A one-dimensional cluster A₂B with contact forces

The real line holds two bosons A of mass 4 and one particle B of mass 1. H = Σpᵢ²/2mᵢ + Σgᵢⱼδ(xᵢ − xⱼ) over three pairs (ħ = 1), where g(AA) = −1 and g(AB) = −4. Is A₂B stable, and where is the bottom E of its spectrum?

Decimal bounds, including those on the margin of stability, are rounded outwards (lower ones down, upper ones up). Percentages come from the printed bounds.

A pair of reduced mass μ has the cusp exp(−κ|x|), with κ = −μg: κ(AA) = 1 × 2 = 2 and κ(AB) = 4 × 4/5 = 16/5. So A₂ is bound at −½ × 2 × 1 = −1 and AB is bound at −½ × 16/5 × 4 = −32/5.

Hall–Post: the internal kinetic energy is the sum of the pairs' relative ones with weights (mᵢ + mⱼ)/9, and each weight divides that pair's energy. That gives E ≥ −1/(8/9) − 2 × (32/5)/(5/9) = −4833/200 = −24.1650.

Barta: E is at least the least Hψ/ψ of any positive ψ. The product ψ of the three cusps cancels every δ, and decays in each gap at the rate a = Σκ of the pairs spanning it. With vᵢ = −∂ᵢ ln ψ/mᵢ, the two orderings up to reflection have
ordering | a | v | Hψ/ψ = −Σ½mv² | probability
AAB | 26/5, 32/5 | −13/10, −3/10, 32/5 | −169/50 − 9/50 − 512/25 = −601/25 | 13/21
ABA | 26/5, 26/5 | −13/10, 0, 13/10 | −169/50 − 169/50 = −169/25 | 8/21
The least value, in AAB, proves E ≥ −601/25 = −24.0400. The probabilities go as 1/Πa, halved for ABA with no separate mirror image, and averaging gives E ≤ −611/35 ≤ −17.4571.

The v need not be a gradient. Squaring ∂ᵢ + mᵢvᵢ proves E ≥ −max Σ½mv² whenever the separation speeds of two neighbours, before and after their exchange, add up to at least −2g: 2 for AA and 8 for AB. The optimum rounds to this, with v reversed and negated in mirror images.
ordering | v | Σ½mv²
AAB | −1.2, −0.2, 5.63 | 18.80845
ABA | −2.17, 0, 2.17 | 18.8356
In AAB, for instance, AA has 2 × 1 = 2 and AB has 5.83 + 2.17 = 8 with ABA. Hence E ≥ −18.8356.

For an upper bound, let the rate in a gap depend freely on the two groups that it separates: a = 6.2 for A–AB and 5.9 for B–A₂.
ordering | probability | v | Σ½mv² | contacts Σga
AAB | 0.6776 | −1.55, 0.075, 5.9 | 22.22 | −6.2 − 23.6 = −29.8
ABA | 0.3224 | −1.55, 0, 1.55 | 9.610 | −24.8 − 24.8 = −49.6
The unrounded entries give E ≤ −18.0282, and sums of 3, 8 and 24 such functions, with identical particles told apart and then symmetrized, give −18.1772, −18.2379 and −18.2448 (0.51 s).

Against E ≤ −18.2448, relative gaps are 32% for Hall–Post, 32% for Barta and 3.1% for the unrounded v, whose bound is −18.8151 (5 ms). Uncertified, the optimum's multipliers (and the trial state) give probability 0.755 (0.701) to AAB and 0.245 (0.299) to ABA, while ⟨δ⟩ is 3.63 (4.07) for AA and 4.25 (4.05) for AB.

Thresholds are −32/5 for A + AB and −1 for B + A₂. So A₂B is stable, by at least 11.8448 and at most 12.4151, against A + AB.